10 + 4 + 3 unequal charges on the sphere S² with the logarithmic repulsion −ln r

17 classical particles lie on the unit sphere in ℝ³: 10 of kind A with charge q = 1, 4 of kind B with charge q = 3 and 3 of kind C with charge q = 10. A pair at chord distance r has the energy qq′ times −ln r. Enclose the lowest total energy E₀.

Bounds are rounded outwards (lower ones down, upper ones up). Unless stated otherwise, gaps come from the printed bounds.

With t = x·y = 1 − r²/2, two unit charges have f(t) = −½ ln(2 − 2t). The zonal polynomials of S² are P₁ = t, P₂ = (3t² − 1)/2, P₃ = (5t³ − 3t)/2, P₄ = (35t⁴ − 30t² + 3)/8, … By the addition theorem, Σ_ij z_i z_j P_k(t_ij) ≥ 0 for any weights z.

First take z = q. Then any h = Σ c_k P_k ≤ f with c₁, c₂, … ≥ 0 gives E₀ ≥ [2704c₀ − 346h(1)]/2, as Σq = 52 and Σq² = 346. That is the Delsarte–Yudin problem for M = 1352/173 ≈ 7.815 equal particles. If their low multipoles vanished, a particle's partners would have Σ t^j = M⟨t^j⟩ − 1, with the uniform average ⟨t^j⟩, that is −1, 1.605, −1, 0.563, … The best h of degree m touches f at the nodes t of their Gauss or Radau rule, with weights w, and proves 173 Σ w f. The table uses the unrounded t and w.
m | t (w) | f(t) | lower bound
1 | −0.147 (6.82) | −0.4150 | −489.4
2 | −1 (1.55), 0.104 (5.27) | −0.6931, −0.2916 | −451.4
3 | −0.739 (2.58), 0.215 (4.23) | −0.6232, −0.2258 | −443.8

A single h touches f at the same t for all pairs, whatever their charges. Instead give pairs of the kinds a and b their own h_ab = c_ab + Σ G_k[a, b] P_k ≤ f. If the matrices G_k are positive semidefinite, each multipole term T_k = ½ Σ_ij q_i q_j G_k[a_i, a_j] P_k(t_ij) is nonnegative, and E is a constant plus Σ_pairs qq′(f − h_ab) + Σ T_k. A certificate of degree 3, checked in interval arithmetic, is
h_AA = −0.25041 + 0.6677 P₁ + 0.293 P₂ + 0.1593 P₃
h_AB = −0.24587 + 0.6489 P₁ + 0.2685 P₂ + 0.1191 P₃
h_AC = −0.25975 + 0.5746 P₁ + 0.1777 P₂ + 0.0431 P₃
h_BB = −0.24599 + 0.6307 P₁ + 0.2462 P₂ + 0.0903 P₃
h_BC = −0.2661 + 0.5585 P₁ + 0.1629 P₂ + 0.0325 P₃
h_CC = −0.2947 + 0.4946 P₁ + 0.1078 P₂ + 0.0118 P₃
The G_k pass an exact positivity test, with determinants 1.5×10⁻⁹, 2.1×10⁻¹⁰, 1.6×10⁻⁸. The constant is qq′c_ab for each pair, less ½q² Σ_k G_k[a, a] for each particle:
E₀ ≥ 45 × (−0.25041) + 120 × (−0.24587) + 300 × (−0.25975) + 54 × (−0.24599) + 360 × (−0.2661) + 300 × (−0.2947) − 5 × 1.12 − 18 × 0.9672 − 150 × 0.6142 = −431.32691.

Semidefinite programs give the best certificates. The middle columns are the dual optimum's nearest shell with at least 0.05 partners, as t (partners), and are uncertified.
degree | A around A | A around B | A around C | B around B | B around C | C around C | lower bound | seconds
1 | 0.093 (9) | 0.056 (10) | −0.101 (10) | 0.018 (3) | −0.146 (4) | −0.337 (2) | −484.9 | 0.1
2 | 0.45 (8) | 0.398 (8.89) | 0.156 (6.49) | 0.345 (1.98) | 0.085 (3.07) | −0.24 (2) | −444.0 | 0.1
3 | 0.686 (6.89) | 0.618 (4.17) | 0.232 (6.05) | 0.545 (1.87) | 0.152 (2.97) | −0.216 (1.65) | −431.29 | 0.2
5 | 0.798 (4.85) | 0.7 (1.96) | 0.344 (5.56) | 0.596 (2.59) | 0.215 (1.99) | −0.205 (1.76) | −426.35 | 0.2
7 | 0.857 (2.68) | 0.727 (3.23) | 0.393 (4.32) | 0.587 (1) | 0.217 (2.71) | −0.195 (1.39) | −425.148 | 0.5
12 | 0.866 (1.59) | 0.749 (2.93) | 0.416 (5.1) | 0.601 (1.39) | 0.225 (2.05) | −0.191 (1.21) | −424.852 | 1.0
20 | 0.866 (1.58) | 0.749 (2.93) | 0.416 (5.1) | 0.601 (1.39) | 0.225 (2.04) | −0.191 (1.22) | −424.852 | 2.0

The best of 800 numerical descents (point group C1) has its nearest pairs in these ranges (up to four in a row).
pairs | t (partners) | energy of all such pairs
A around A | 0.89 to 0.84 (1.8), 0.64 to 0.56 (1), 0.44 (0.2), 0.29 (0.2) | −7.017
A around B | 0.77 to 0.69 (3), 0.45 (0.25), 0.39 to 0.29 (1.5), 0.2 to 0.06 (1.25) | −18.223
A around C | 0.45 to 0.38 (4.33), 0.02 to −0.05 (1.33), −0.15 (0.33), −0.41 to −0.45 (1) | −103.401
B around B | 0.61 to 0.58 (2), 0.18 (0.5), −0.3 (0.5) | −2.775
B around C | 0.27 to 0.21 (1.33), −0.23 (0.33), −0.29 to −0.35 (0.67), −0.62 to −0.65 (1) | −161.757
C around C | −0.19 to −0.21 (2) | −131.572
So −424.852 ≤ E₀ ≤ −424.745. Relative to the correlation energy (the 197.0 saved over random positions), the gap is 9.7% with a single h of degree 3, and with matrices 31% at degree 1, 9.8% at 2, 3.3% at 3, 0.81% at 5, 0.20% at 7, 0.054% at 12 and 0.054% at 20.

From unrounded values, the last gap comes from T₉ (12%), T₈ (12%), T₆ (10%), T₇ (9%) and other terms, each no larger (57% in all). In the degree-20 certificate, the top eigenvectors of G₁, G₂, …, times the charges, weight a C 8.24, 5.28, 2.03, −0.55, −1.78, −1.56, −0.31, 1.12 times as much as an A, against the charge ratio 10.